Sharing the kinetic energy among the terms of the potential −4/r^(3/2) + 4r³ + r⁶ in four dimensions

In the continuum in four dimensions, H = −∇² + V(r) (ħ = 1, mass ½), with V(r) = −4/r^(3/2) + 4r³ + r⁶. Bound the lowest level E for ℓ = 0, ℓ = 2 and ℓ = 4 by splitting H into three one-term problems. Errors, in brackets, are relative to the kinetic energy.

Bounds are rounded outwards (lower ones down, upper ones up), and the scaled levels ε are rounded down. Errors come from the printed numbers.

Give each term a share x of T = −∇². The lowest level of a sum is at least the sum of the lowest levels, which by scaling are 256ε/x³ for −4/r^(3/2), 4^(2/5) x^(3/5) ε for 4r³ and x^(3/4) ε for r⁶. Each ε is the level for coefficients of unit size. It depends on λ, where the centrifugal term is (λ² − ¼)/r². Validated node counts bound ε from below. The best shares make ⟨T⟩ equal in the pieces' own ground states. Next, λ²/r² can have its own shares y, so that a piece's kinetic part is proportional to x(−d²/dr² − 1/(4r²)) + yλ²/r², and its own λ is λ√(y/x). The best y make the pieces agree on ⟨1/r²⟩ too. Moments are uncertified, as is a piece's slack, which is its energy in the true state minus its lowest level. Errors are measured from the middle of the true level's interval.

For ℓ = 0, λ = 1, and the true level has −3.242 < E < −3.241, ⟨T⟩ ≈ 18.7 and ⟨1/r²⟩ ≈ 13.4. With ε = −0.0178006, 4.78991 and 6.29849, equal shares give −123.0 + 4.3 + 2.8, or E ≥ −116 (603%), and ⟨T⟩ ≈ 1110, 7.77 and 6.22. Shares 0.94703, 0.047 and 0.00597 give −5.365 + 1.332 + 0.135, or E ≥ −3.90 (3.5%), with ⟨T⟩ ≈ 17.0, 17.0 and 17.0, and ⟨1/r²⟩ ≈ 12.7, 8.12 and 7.44. With both kinds of share:
term | x | y | own λ | ε | level | ⟨1/r²⟩ | share of slack
−4/r^(3/2) | 0.803 | 0.97702 | 1.1030 | −0.011405 | −5.639 | 13.2 | 39%
4r³ | 0.16 | 0.0196 | 0.35000 | 3.06283 | 1.776 | 13.3 | 41%
r⁶ | 0.037 | 0.00338 | 0.30224 | 3.62551 | 0.306 | 13.2 | 20%
This sums to E ≥ −3.56 (1.7%), so y removes 52% of the error. The radial function exp(−½r/b) has ⟨H⟩ ≈ 0.25/b² − 0.886227/b^(3/2) + 480b³ + 60480b⁶. At b = 0.117 that is 18.263 − 22.145 + 0.769 + 0.155, so E ≤ −2.95 (1.6%). The radial function exp(−½(r/b)^0.92) has ⟨H⟩ ≈ 0.167978/b² − 0.663475/b^(3/2) + 980.24b³ + 282991b⁶. At b = 0.0937 that is 19.133 − 23.132 + 0.806 + 0.192, so E ≤ −3.00 (1.3%).

For ℓ = 2, λ = 3, and the true level has 17.3680 < E < 17.3681, ⟨T⟩ ≈ 15.8 and ⟨1/r²⟩ ≈ 1.30. With ε = −0.0000746152, 10.6924 and 16.0508, equal shares give −0.52 + 9.63 + 7.04, or E ≥ 16.1 (8.0%), and ⟨T⟩ ≈ 4.64, 17.3 and 15.8. Shares 0.245, 0.419 and 0.336 give −1.299 + 11.047 + 7.084, or E ≥ 16.83 (3.4%), with ⟨T⟩ ≈ 15.9, 15.8 and 15.8, and ⟨1/r²⟩ ≈ 1.58, 1.28 and 1.22. With both kinds of share:
term | x | y | own λ | ε | level | ⟨1/r²⟩
−4/r^(3/2) | 0.034 | 0.291 | 8.7766 | −0.00000018223 | −1.1869 | 1.31
4r³ | 0.47 | 0.407 | 2.7917 | 10.0447 | 11.1178 | 1.30
r⁶ | 0.496 | 0.302 | 2.3409 | 12.5301 | 7.4057 | 1.30
This sums to E ≥ 17.336 (0.20%), so y removes 94% of the error. The radial function r² exp(−½(r/b)^2.2) has ⟨H⟩ ≈ 5.01225/b² − 1.98075/b^(3/2) + 24.77704b³ + 58.2766b⁶. At b = 0.564 that is 15.7570 − 4.6764 + 4.4452 + 1.8757, so E ≤ 17.402 (0.21%).

For ℓ = 4, λ = 5, and the true level has 33.3407 < E < 33.3408, ⟨T⟩ ≈ 25.5 and ⟨1/r²⟩ ≈ 0.827. With ε = −0.00000449113, 17.2122 and 28.3157, equal shares give −0.03 + 15.50 + 12.42, or E ≥ 27.8 (22%), and ⟨T⟩ ≈ 0.279, 27.9 and 27.9. Shares 0.108, 0.415 and 0.477 give −0.913 + 17.680 + 16.252, or E ≥ 33.01 (1.3%), with ⟨T⟩ ≈ 25.4, 25.6 and 25.6, and ⟨1/r²⟩ ≈ 0.948, 0.837 and 0.804. With both kinds of share:
term | x | y | own λ | ε | level | ⟨1/r²⟩
−4/r^(3/2) | 0.011 | 0.121 | 16.583 | −0.00000000446956 | −0.8597 | 0.835
4r³ | 0.38 | 0.424 | 5.2815 | 18.1684 | 17.7015 | 0.828
r⁶ | 0.609 | 0.455 | 4.3218 | 23.907 | 16.4812 | 0.828
This sums to E ≥ 33.323 (0.070%), so y removes 95% of the error. The radial function r⁴ exp(−½(r/b)^2.4) has ⟨H⟩ ≈ 9.59198/b² − 1.63286/b^(3/2) + 30.8102b³ + 77.9689b⁶. At b = 0.613 that is 25.5263 − 3.4022 + 7.0970 + 4.1370, so E ≤ 33.359 (0.072%).